Ground state of 4 logarithmic charges on the real line beside 1 fixed charge

4 classical unit charges move on the real line, with the pair energy −ln|x − x′|. Each also has the energy U(x) = x²/2 − (1/2)x − (3/2) ln|x|, from a displaced harmonic trap and a charge 3/2 fixed at 0. Find the lowest energy E₀, and how many charges lie on each side of 0.

Bounds, including the cost of any other n, are rounded outwards (lower ones down, upper ones up). Gaps come from the printed bounds.

With the order fixed, and the number n of charges left of 0, every term is convex, so the energy lies above its tangent plane and a stationary point is that sector's minimum. Following Stieltjes, let y = Π(x − x_i). The force on x_i from the other mobile charges is y″/(2y′), and must equal U′ = x − 1/2 − (3/2)/x. So xy″ + (−2x² + x + 3)y′ vanishes at all 4 zeros of y, and is a multiple of y. The leading power fixes the factor as −8x + λ, with λ still free.

Moving −8xy to the left leaves a tridiagonal eigenvalue problem for λ:
1 ↦ 8x
x ↦ 6x² + x + 3
x² ↦ 4x³ + 2x² + 8x
x³ ↦ 2x⁴ + 3x³ + 15x²
x⁴ ↦ 4x⁴ + 24x³
The leading minors of λ minus this matrix, by the three-term recursion, are
λ
λ² − λ − 24
λ³ − 3λ² − 70λ + 48
λ⁴ − 6λ³ − 121λ² + 318λ + 1296
λ⁵ − 10λ⁴ − 145λ³ + 946λ² + 3384λ − 7488

The last has 5 real roots. Each gives a y with a different n, as isolating its zeros in interval arithmetic shows, so every sector is covered. Σx and E use the unrounded zeros.
λ | Σx | zeros | n | E, at least
−9.943 | 6.972 | 0.58, 1.28, 2.081, 3.03 | 0 | 0.7113
−4.026 | 4.013 | −1.476, 0.907, 1.788, 2.794 | 1 | −1.871841
1.658 | 1.171 | −1.864, −0.889, 1.407, 2.518 | 2 | −1.7482
7.744 | −1.872 | −2.164, −1.267, −0.555, 2.114 | 3 | 1.0353
14.567 | −5.284 | −2.431, −1.58, −0.903, −0.37 | 4 | 6.7899
Each sector attains its E, so −1.871841 ≤ E₀ ≤ −1.871840, with n = 1. Any other n costs at least 0.12 more. For n = 1, y ≈ x⁴ − 4.013x³ + 1.049x² + 8.979x − 6.690.

Cluster bounds, for comparison. Averaging over all subsets of m charges, E is 12/(m(m − 1)) times the mean energy of a subset in the weaker field tU, with t = (m − 1)/3. The same equation gives a subset's minimum. The last column is the gap per pair, relative to the unit coupling.
m | t | best positions | minimum | factor | lower bound | gap
2 | 1/3 | −1.417, 2.079 | −0.84715 | 6 | −5.083 | 54%
3 | 2/3 | −1.462, 1.204, 2.562 | −1.56948 | 2 | −3.139 | 21%